Onsager's bound for Np²⁺

In atomic units and in the continuum, 91 electrons around a fixed charge 93 have H = Σ (pᵢ²/2 − 93/rᵢ) + Σ 1/rᵢⱼ, with 4095 pairs. Bound the lowest energy E.

Final and intermediate bounds are rounded outwards (lower ones down, upper ones up), with their coefficients rounded in the safe direction. Gaps and percentages come from the printed numbers.

1. Bare shells. The repulsion is positive and can be dropped. The levels −8649/(2n²), with 2n² places each, fill as 2, 8, 18, 32, 31, so E ≥ −(8649/2)·(2 + 8/4 + 18/9 + 32/16 + 31/25) ≥ −39960.

2. Screened shells. Let v = δ/(e^(δr) − 1). Lowering the centrifugal 1/r² to v² + δv makes −93v solvable (Eckart), with levels −(93/n − nδ/2)²/2 for all ℓ < n. Once n²δ ≥ 186 a level counts as 0, which is higher. Their filled sum is at least
S = −(93 − δ/2)² − 4(93/2 − δ)² − 9(31 − 3δ/2)² − 16(93/4 − 2δ)² = −34596 + 2790δ − 177δ²/2, if δ ≥ 7.44, which unbinds n = 5 and leaves 31 of the 91 at zero energy.
A cloud with potential Q(1/r − v) turns p²/2 − 93/r into Q/93 of the screened operator plus 1 − Q/93 of the bare one, and each is filled separately.

3. One kernel for everything. The kernel w = 1/r − v has a positive Fourier transform (Mathieu's inequality), and w(0) = δ/2. So the w-energy of 91 unit charges and a central −Q, self-energies included, isn't negative: Σ 1/rᵢⱼ ≥ QΣ w(rᵢ) − (91 + Q²)δ/4. Here and below, the rows show the best Q from a scan of integers, and a few others.
Q = 45: E ≥ (15/31)S − (16/31)·39960 − (91/4 + 2025/4)δ ≥ −37370 + 821δ − 42.83δ², at least −33440 for δ = 9.6.
Q = 60: E ≥ (20/31)S − (11/31)·39960 − (91/4 + 3600/4)δ ≥ −36500 + 877.2δ − 57.10δ², at least −33140 for δ = 7.7.
Q = 91: E ≥ (91/93)S − (2/93)·39960 − (91/4 + 8281/4)δ ≥ −34720 + 637δ − 86.60δ², at least −34820 for δ = 7.5.

4. Onsager's inequality. The kernel (1 − e^(−μr))/r < 1/r is positive definite, and completing its square about a potential u(r)/r with u(0) = 0 gives Σ 1/rᵢⱼ ≥ Σ u(rᵢ)/rᵢ − ½∫(u′² + u″²/μ²)dr − 91μ/2. For u = Q(1 − rv) the integral term is Q²(δ + δ³/(5μ²))(15 − π²)/36, and (15 − π²)/36 < 1/7. The best μ/δ is near (4Q²/3185)^(1/3).
Q = 45, μ = 1.4δ: E ≥ (15/31)S − (16/31)·39960 − (2025/7 + 2025/(35·1.4²) + 91·1.4/2)δ ≥ −37370 + 967.4δ − 42.83δ², at least −31920 for δ = 11.
Q = 68, μ = 1.8δ: E ≥ (68/93)S − (25/93)·39960 − (4624/7 + 4624/(35·1.8²) + 91·1.8/2)δ ≥ −36040 + 1256δ − 64.71δ², at least −29950 for δ = 9.7.
Q = 91, μ = 2.2δ: E ≥ (91/93)S − (2/93)·39960 − (8281/7 + 8281/(35·2.2²) + 91·2.2/2)δ ≥ −34720 + 1398δ − 86.60δ², at least −29080 for δ = 8.1.
Q = 93, μ = 2.2δ: E ≥ S − (8649/7 + 8649/(35·2.2²) + 91·2.2/2)δ ≥ −34600 + 1403δ − 88.5δ², at least −29040 for δ = 7.9.

5. A trial state. For this bound, take the filling 1s² 2p⁶ 2s² 3d¹⁰ 3s² 3p⁶ 4f¹⁴ 4s² 4p⁶ 4d¹⁰ 5g¹⁸ 5s² 5p⁶ 5d⁵, which needn't be the atom's own. Average over determinants and drop exchange. By Newton's theorem each pair repels by at most ⟨1/r⟩ of its later member, so each subshell sees a point charge Z* and can be hydrogenic. Within a nodeless one there is a further factor 1 − C(4n, 2n)/16ⁿ, at most 5/8 for 1s, 0.73 for 2p, 0.78 for 3d, 0.81 for 4f and 0.83 for 5g. Some combination of hydrogenic 3d, 4d and 5d is orthogonal to the 3d and 4d already chosen, and serves as 5d with energy at most −Z*²/50; likewise for 2s, 3s, 3p, 4s, 4p, 4d, 5s and 5p.
1s²: Z* = 93 − 5/16 = 92.6875, energy −2·92.6875²/2 ≤ −8590
2p⁶: Z* = 93 − 2 − 2.5·0.73 = 89.175, energy −6·89.175²/8 ≤ −5964
2s²: Z* = 93 − 8 − 0.5 = 84.5, energy −2·84.5²/8 ≤ −1785
3d¹⁰: Z* = 93 − 10 − 4.5·0.78 = 79.49, energy −10·79.49²/18 ≤ −3510
3s²: Z* = 93 − 20 − 0.5 = 72.5, energy −2·72.5²/18 ≤ −584
3p⁶: Z* = 93 − 22 − 2.5 = 68.5, energy −6·68.5²/18 ≤ −1564
4f¹⁴: Z* = 93 − 28 − 6.5·0.81 = 59.735, energy −14·59.735²/32 ≤ −1561
4s²: Z* = 93 − 42 − 0.5 = 50.5, energy −2·50.5²/32 ≤ −159
4p⁶: Z* = 93 − 44 − 2.5 = 46.5, energy −6·46.5²/32 ≤ −405
4d¹⁰: Z* = 93 − 50 − 4.5 = 38.5, energy −10·38.5²/32 ≤ −463
5g¹⁸: Z* = 93 − 60 − 8.5·0.83 = 25.945, energy −18·25.945²/50 ≤ −242
5s²: Z* = 93 − 78 − 0.5 = 14.5, energy −2·14.5²/50 ≤ −8.4
5p⁶: Z* = 93 − 80 − 2.5 = 10.5, energy −6·10.5²/50 ≤ −13
5d⁵: Z* = 93 − 86 − 2 = 5, energy −5·5²/50 = −2.5
The sum is −24850.9, and rounding up, E ≤ −24850.

Result: −29040 ≤ E ≤ −24850. Relative to the trial state's total binding, 24850, the gaps are 60.8% (no repulsion), 33.4% (Onsager, one kernel) and 16.9% (Onsager). Screening with Q = 93 closes 72.3% of the first gap.

Uncertified slack: at Q = 93 and δ = 7.9 the true one-particle levels are 1s² −3965, 2s² −745, 2p⁶ −740, 3s² −183, 3p⁶ −179, 3d¹⁰ −169, 4s² −28, 4p⁶ −24, 4d¹⁰ −16, 4f¹⁴ −2.5, with 31 left near zero. They sum to about −17385, against S ≈ −18078, so step 2 loses 693. A numerical mean field with exchange gives −26331, which is 1481 below the trial bound. That leaves 2016 of the gap 4190 to Onsager's step and that estimate's own error.

Second case. Onsager's bound for Cn²¹⁺. 91 electrons around a fixed charge 112 have H = Σ (pᵢ²/2 − 112/rᵢ) + Σ 1/rᵢⱼ, with 4095 pairs.

1. Bare shells. The levels −6272/n², with 2n² places each, fill as 2, 8, 18, 32, 31, so E ≥ −6272·(2 + 8/4 + 18/9 + 32/16 + 31/25) ≥ −57960.

2. Screened shells. Their filled sum is at least
S = −(112 − δ/2)² − 4(56 − δ)² − 9(112/3 − 3δ/2)² − 16(28 − 2δ)² − (31/2)(22.4 − 5δ/2)² = −57953.28 + 5096δ − 1483δ²/8.

3. Onsager's inequality. The kernel (1 − e^(−μr))/r < 1/r is positive definite, and completing its square about a potential u(r)/r with u(0) = 0 gives Σ 1/rᵢⱼ ≥ Σ u(rᵢ)/rᵢ − ½∫(u′² + u″²/μ²)dr − 91μ/2. The best μ/δ is near (4Q²/3185)^(1/3).
Q = 45, μ = 1.4δ: E ≥ (45/112)S − (67/112)·57960 − (2025/7 + 2025/(35·1.4²) + 91·1.4/2)δ ≥ −57960 + 1664δ − 74.49δ², at least −48670 for δ = 11.
Q = 68, μ = 1.8δ: E ≥ (17/28)S − (11/28)·57960 − (4624/7 + 4624/(35·1.8²) + 91·1.8/2)δ ≥ −57960 + 2310δ − 112.6δ², at least −46120 for δ = 10.
Q = 91, μ = 2.2δ: E ≥ (13/16)S − (3/16)·57960 − (8281/7 + 8281/(35·2.2²) + 91·2.2/2)δ ≥ −57960 + 2808δ − 150.7δ², at least −44880 for δ = 9.3.
Q = 104, μ = 2.4δ: E ≥ (13/14)S − (1/14)·57960 − (10816/7 + 10816/(35·2.4²) + 91·2.4/2)δ ≥ −57960 + 3024δ − 172.2δ², at least −44690 for δ = 8.8.

4. A trial state.
1s²: Z* = 112 − 5/16 = 111.6875, energy −2·111.6875²/2 ≤ −12474
2p⁶: Z* = 112 − 2 − 2.5·0.73 = 108.175, energy −6·108.175²/8 ≤ −8776
2s²: Z* = 112 − 8 − 0.5 = 103.5, energy −2·103.5²/8 ≤ −2678
3d¹⁰: Z* = 112 − 10 − 4.5·0.78 = 98.49, energy −10·98.49²/18 ≤ −5389
3s²: Z* = 112 − 20 − 0.5 = 91.5, energy −2·91.5²/18 ≤ −930
3p⁶: Z* = 112 − 22 − 2.5 = 87.5, energy −6·87.5²/18 ≤ −2552
4f¹⁴: Z* = 112 − 28 − 6.5·0.81 = 78.735, energy −14·78.735²/32 ≤ −2712
4s²: Z* = 112 − 42 − 0.5 = 69.5, energy −2·69.5²/32 ≤ −301
4p⁶: Z* = 112 − 44 − 2.5 = 65.5, energy −6·65.5²/32 ≤ −804
4d¹⁰: Z* = 112 − 50 − 4.5 = 57.5, energy −10·57.5²/32 ≤ −1033
5g¹⁸: Z* = 112 − 60 − 8.5·0.83 = 44.945, energy −18·44.945²/50 ≤ −727
5s²: Z* = 112 − 78 − 0.5 = 33.5, energy −2·33.5²/50 ≤ −44
5p⁶: Z* = 112 − 80 − 2.5 = 29.5, energy −6·29.5²/50 ≤ −104
5d⁵: Z* = 112 − 86 − 2 = 24, energy −5·24²/50 ≤ −57
The sum is −38581, and rounding up, E ≤ −38580.

Result: −44690 ≤ E ≤ −38580. Relative to the trial state's total binding, 38580, the gaps are 50.2% (no repulsion) and 15.8% (Onsager). Screening with Q = 104 closes 68.5% of the first gap.

Uncertified slack: at Q = 104 and δ = 8.8 the true one-particle levels are 1s² −5823, 2s² −1146, 2p⁶ −1140, 3s² −320, 3p⁶ −314, 3d¹⁰ −303, 4s² −77, 4p⁶ −72, 4d¹⁰ −63, 4f¹⁴ −47, 5s² −12, 5p⁶ −9.8, 5d¹⁰ −5.4, 6s² −4.1, 6p⁶ −3.5, 6d⁵ −2.5. They sum to about −28384, against (13/14)S − (1/14)·57960 ≈ −29642, so step 2 loses 1258. A numerical mean field with exchange gives −40791, which is 2211 below the trial bound. That leaves 2641 of the gap 6110 to Onsager's step and that estimate's own error.